Temple's bound with a proved gap for a 12-site piece of the triangular lattice in the Hubbard model

The sites, with one orbital each, lie on a triangular grid:

   1
 2   3   4   5
       6       7       8
         9  10  11  12

The 15 nearest-neighbour bonds are 1–2–3–4–5, 9–10–11–12, 1–3, 3–6, 4–6, 5–7, 6–9, 7–10, 7–11 and 8–12. The Hamiltonian is H = −t Σ hᵢⱼ + U Σ nᵢ↑nᵢ↓, where hᵢⱼ = Σσ (c†ᵢσ cⱼσ + h.c.) hops along a bond. Here t = 1 and U = 4, so energies are in units of t.

With five electrons and total spin 1/2, this finite lattice model has 8,580 multiplets, with energies E₀ ≤ E₁ ≤ …. We bound E₀ from both sides, using only products of the Hamiltonian with vectors.

Bounds are rounded outwards: lower ones (including Temple's ρ) down, and upper ones (the mean energies) up. Differences and percentages come from the printed numbers.

Temple's inequality says that a state with mean energy m and variance σ² gives E₀ ≥ m − σ²/(ρ − m), provided that m < ρ ≤ E₁. It follows from ⟨(H − E₀)(H − ρ)⟩ ≥ 0. A Ritz value for E₁ is an upper bound, so it can't serve as ρ. But the repulsion is positive, so no level Eⱼ falls as U grows, and at U = 0 all are known. The one-electron levels are −2.7839, −2.3647, −1.3534, −1 (twice), 0.1759, 0.8479, 1 (twice), 1.6221, 1.8561 and 2. Listing their occupations from the lowest up, the free doublets begin:

level | occupations | energy
E₀ | 221 | −11.6506
E₁–E₂ | 2201, 22001 | −11.2972
E₃ | 212 | −10.6393
E₄–E₇ | 2111, 21101 | −10.2859
E₈ | 122 | −10.2201
E₉ | 220001 | −10.1213
E₁₀–E₁₃ | 2102, 21011, 21002 | −9.9325
E₁₄–E₁₇ | 1211, 12101 | −9.8667
E₁₈–E₂₁ | 1202, 12011, 12002 | −9.5133

The free E₁ gives ρ = −11.298, but at U = 4 the best trial state has m = −10.2216227, which is above it. So start from E₁₈ ≥ −9.514 and raise U in steps, with the start and the steps planned from the numerical low spectrum up to the final U. Eⱼ ≥ x means that at most j levels lie below x, so finding i of them in a window under x leaves at most j − i below the window, there and at all larger U. Residuals verify each value to 10⁻⁴ (0.1 s in all, without the planning).

U | known | eigenvalues found below that | conclusion
0.6 | E₁₈ ≥ −9.514 | −9.5203, −9.5566, −9.5585, −9.5720, −9.5752, −9.6325, −9.6627, −9.6941, −9.8036, −9.9197, −9.9541, −9.9970, −10.0072, −10.0134 | E₄ ≥ −10.014
1.45 | E₄ ≥ −10.014 | −10.02893 | E₃ ≥ −10.030
3.3 | E₃ ≥ −10.030 | −10.0371, −10.0607 | E₁ ≥ −10.061

So ρ = −10.061 is valid at U = 4, whereas such a chain from E₁₀ or E₁₄ is estimated to end near −10.19 or −10.16. The trial states are Lanczos vectors grown from the free ground doublet, which has Σ⟨nᵢ↑nᵢ↓⟩ = 2×0.03982 + 0.12526 + 2×0.05252 + 2×0.00976 + 2×0.06855 + 0.00119 + 0.09329 + 0.01580 = 0.57684, and so m ≈ −11.6506 + 4×0.57684. The tridiagonal matrix begins with −9.34, −1.09, 2.75, −0.18, −0.08 on its diagonal and 2.53, 3.23, 6.82, 4.21 beside it. Lehmann's bound is Temple's for the vector of the same Krylov space that makes it highest. Widths are shares of the 0.879 that m gains in all.

Lanczos steps | m ≥ E₀ | σ² | ρ − m | Temple | width | Lehmann | width
0 | −9.343 | 6.42 | −0.718 | no bound | – | no bound | –
1 | −10.058 | 0.769 | −0.003 | no bound | – | no bound | –
2 | −10.123 | 0.252 | 0.062 | −14.2 | 464% | −13.3 | 361%
3 | −10.164 | 0.118 | 0.103 | −11.31 | 130% | −10.91 | 85%
4 | −10.180 | 0.0770 | 0.119 | −10.83 | 74% | −10.51 | 38%
6 | −10.200 | 0.0423 | 0.139 | −10.51 | 35% | −10.31 | 13%
8 | −10.210 | 0.0245 | 0.149 | −10.38 | 19% | −10.254 | 5.0%
10 | −10.216 | 0.0138 | 0.155 | −10.306 | 10% | −10.237 | 2.4%
12 | −10.2199 | 0.00555 | 0.1589 | −10.255 | 4.0% | −10.2293 | 1.1%
15 | −10.22138 | 0.000960 | 0.16038 | −10.2274 | 0.68% | −10.2237 | 0.26%
20 | −10.221614 | 0.000032 | 0.160614 | −10.22182 | 0.023% | −10.221705 | 0.010%
25 | −10.2216227 | 0.00000091 | 0.1606227 | −10.221629 | 0.00072% | −10.221626 | 0.00038%

Taking E₀ ≈ −10.2216227, after eight steps the upper bound is off by 0.012 and Temple's by 0.16. The inequality allows the admixed states to sit at ρ, 0.161 above E₀, while their typical excitation energy σ²/(m − E₀) is 0.0245/0.012 ≈ 2.0. The numerical E₁ ≈ −9.914 in place of ρ would narrow Temple's last bracket by a factor of 1.92. Temple's last bound is −10.221629, and Lehmann's best gives −10.221626 ≤ E₀ ≤ −10.2216227. This doublet is nondegenerate, with the next at least 0.1606227 higher.